6 repelling beads joined by 9 springs

Classical beads a to f move in a plane. Each of the springs ab, bc, bd, bf, cd, ce, de, df, ef has the energy r²/2, and each of the 15 pairs of beads adds −ln r, r being their distance. Springs can cross. Enclose the lowest energy E₀.

Bounds are rounded outwards (lower ones down, upper ones up), the best c down, and energies in other dimensions up. Unless stated otherwise, gaps come from the printed bounds.

For any w > 0, −ln r ≥ m(w) − wr²/2 with m = (1 + ln w)/2, and equality at w = 1/r². Giving each pair a weight w leaves Σ m(w) plus a quadratic form in the positions, with the matrix Ω = L − L(w), where L is the springs' graph Laplacian and L(w) that of the weights. So Ω ⪰ 0 proves E₀ ≥ Σ m(w).

Equal weights. The degrees are 1, 4, 3, 4, 3, 3, and det(λ − L) = λ(λ − 3)(λ − 5)(λ³ − 10λ² + 28λ − 18). Its lowest nonzero root, 0.9139, must cover the eigenvalue 6w of L(w), so w = 0.1523 (rounded down) and E₀ ≥ −6.62.

Paths. There are 9, 5, 1 pairs at graph distances D = 1, 2, 3. Try w = c/D². By Cauchy–Schwarz a pair's r² is at most D times the sum of r² along a shortest path, so it loads each spring there by c/D, shared equally among such paths. The loads, divided by c, are
ab: 1 + 3/2 + 1/3 = 2.8333
bc bf: 1 + (5/3)/2 + (1/3)/3 = 1.9444
bd: 1 + (4/3)/2 + (1/3)/3 = 1.7778
ce ef: 1 + (2/3)/2 + (1/3)/3 = 1.4444
de: 1 + (1/3)/2 + (1/3)/3 = 1.2778
cd df: 1 + (1/3)/2 = 1.1667
Loads up to 1 keep Ω ⪰ 0, so c ≈ 0.3529. The unrounded c gives m ≈ −0.0207, −0.7139, −1.1193 and E₀ ≥ −4.88. Testing Ω directly allows c = 0.458, for −2.93.

Free weights. E is convex in the Gram matrix of the beads, so its minimum in 5 dimensions is easy to find, and its unrounded distances give the best w, here rounded down.
pairs | D | r | w | m | r in 2D
ab | 1 | 1.775 | 0.317 | −0.0744 | 1.77
bc bf | 1 | 1.474 | 0.46 | 0.1117 | 1.52
bd | 1 | 1.221 | 0.671 | 0.3005 | 1.16
cd df | 1 | 0.950 | 1.1 | 0.5477 | 0.90
ce ef | 1 | 1.254 | 0.636 | 0.2737 | 1.29
de | 1 | 1.032 | 0.938 | 0.4680 | 0.99
ac af | 2 | 3.095 | 0.104 | −0.6317 | 3.13
ad | 2 | 2.973 | 0.113 | −0.5902 | 2.93
be | 2 | 2.122 | 0.222 | −0.2525 | 2.15
cf | 2 | 1.702 | 0.345 | −0.0321 | 1.79
ae | 3 | 3.895 | 0.0658 | −0.8606 | 3.92
Ω has the diagonal 0.296, 1.87, 0.355, 0.078, 0.502, 0.355, and exact elimination finds only the positive pivots 0.296, 0.295, 0.01, 0.01, 0.008. So E₀ ≥ −0.439. Weights of 14 digits (<0.01 s) give −0.424, and with the best of 150 descents in 2D,
−0.424 ≤ E₀ ≤ −0.406.

Relative to the spring energy, which the virial theorem fixes at 7.5, the gap is 83% with equal weights, 60% with paths, 34% with the best c and 0.24% with free weights. The relaxed optimum spans 3 dimensions (numerically), with Σx² = 9.35, 1.45, 0.134 along its principal axes. The trial has Σx² = 9.45, 1.61. Of the gap, from unrounded values, 0.3% is the quadratic form Ω, and the tangents lose 99.7%, led by the rows of cd (34.9%), cf (16.5%) and bd (16.3%). The best energies found in 1D (1.082) and in 3D (−0.423) obey the same bound.